Local energies of the spin-½ XXZ sawtooth chain

Each cell n ∈ ℤ has spins aₙ and bₙ of length ½ (ħ = 1), and

H = Σₙ [aˣₙbˣₙ + aʸₙbʸₙ + bˣₙaˣₙ₊₁ + bʸₙaʸₙ₊₁ + 2 (aᶻₙbᶻₙ + bᶻₙaᶻₙ₊₁ + aˣₙaˣₙ₊₁ + aʸₙaʸₙ₊₁) + 4 aᶻₙaᶻₙ₊₁].

Bound the ground-state energy per cell, e, by Barta's inequality with Jastrow functions.

Bounds are rounded outwards (lower ones down, upper ones up). Gaps come from the printed bounds.

No pattern of turns by π about z, repeating every one or two cells, makes all off-diagonal elements negative. So replace each by minus its size, which gives an energy e′ ≤ e. The gaps below include e − e′. The ground state is then nonnegative, so for any ψ > 0, e′ is an average of the local energy Hψ/ψ per cell over configurations, and at least its minimum. A pattern lists the sites in the order a₁, b₁, a₂, … and repeats.

For ψ = 1 the local energy is 2 on ↑↑, −1 on ↑↓, 0.5 on ↑↑↑↓, −2.5 on ↑↑↓↑ and −2 on ↑↑↓↑↑↓, and a search of all patterns finds nothing lower than −2.5.

For ψ = Πₙ u^(2 (aᶻₙbᶻₙ + bᶻₙaᶻₙ₊₁)) v^(2 aᶻₙaᶻₙ₊₁), lowering aᶻₙ and raising bᶻₙ multiplies ψ by u^(−2bᶻₙ₋₁ + 2aᶻₙ₊₁) v^(−2aᶻₙ₋₁ − 2aᶻₙ₊₁); lowering bᶻₙ and raising aᶻₙ₊₁, by u^(−2aᶻₙ + 2bᶻₙ₊₁) v^(2aᶻₙ + 2aᶻₙ₊₂); lowering aᶻₙ and raising aᶻₙ₊₁, by u^(−2bᶻₙ₋₁ + 2bᶻₙ₊₁) v^(−2aᶻₙ₋₁ + 2aᶻₙ₊₂) (with the values before the move).

pattern | local energy | at u = 4/5, v = 2/3
↑↑ | 2 | 2.0000
↑↓ | −u²v⁻² | −1.4400
↑↑↑↓ | 1 − 0.5v⁻² | −0.1250
↑↑↓↑ | −1 − 1.5v² | −1.6667
↑↑↓↓ | −1 − 0.5u⁻²v² − v² | −1.7917
↑↑↓↑↓↑ | −5/3 − (1/3)u² | −1.8800
↑↑↑↓↓↑↓↓ | −0.25 − 0.25u⁻² − 0.5v⁻² | −1.7656
↑↑↓↑↓↑↑↓ | −1 − 0.5u²v⁻² − 0.25u² | −1.8800

Each piece of the local energy depends on at most seven consecutive spins, so a configuration is a path through overlapping words, and the lowest is a cycle. The table shows a few, including the lowest from a search of them all, the pattern ↑↑↓↑↓↑, so e ≥ −1.88.

A matrix-product state of bond dimension 32 gives e ≤ −1.339. Each row below optimizes one factor for every product of z components of its type and of even degree. Distances count places in the order above. The factors printed above were simplified, so a row of the same type can do better. A gap is the distance to −1.339 as a fraction of |e| ≈ 1.339.

products | factors | e ≥ | gap | some lowest patterns | time
pairs, distance ≤ 1 | 2 | −2.5 | 87% | ↑↓↓↓ | 0.01 s
pairs, distance ≤ 2 | 4 | −1.836 | 37% | ↑↑↓↓, ↑↓↓↑, ↑↑↓↑↓↑ | 0.01 s
pairs, distance ≤ 3 | 6 | −1.834 | 37% | ↑↑↓↓, ↑↓↓↑, ↑↑↓↑↓↑ | 0.01 s
pairs, distance ≤ 4 | 8 | −1.785 | 33% | ↑↑↓↓, ↑↓↓↑, ↑↑↑↑↓↓↓↓ | 0.05 s
pairs, distance ≤ 5 | 10 | −1.783 | 33% | ↑↑↓↓, ↑↓↓↑, ↑↑↑↑↓↓↓↓ | 0.2 s
pairs, distance ≤ 6 | 12 | −1.739 | 30% | ↑↑↓↓, ↑↓↓↑, ↑↑↓↑↑↓↓↓ | 1 s
degree ≤ 4, distance ≤ 3 | 8 | −1.834 | 37% | ↑↑↓↓, ↑↓↓↑, ↑↓↑↓↓↓ | 0.03 s
degree ≤ 4, distance ≤ 4 | 16 | −1.771 | 32% | ↑↑↓↓, ↑↓↓↑, ↑↑↑↑↓↓↓↓ | 0.2 s

So local energies and that state give −1.739 ≤ e ≤ −1.339. The lower bound comes from the optimized factors of the row “pairs, distance ≤ 6”, by a separate certificate that is not printed. For comparison, locally translation-invariant density matrices on eight spins give e ≥ −1.458 (0.3 s), a gap of 0.119, which is 3.4 times narrower than the 0.400 of local energies. Altogether, with those density matrices, −1.458 ≤ e ≤ −1.339.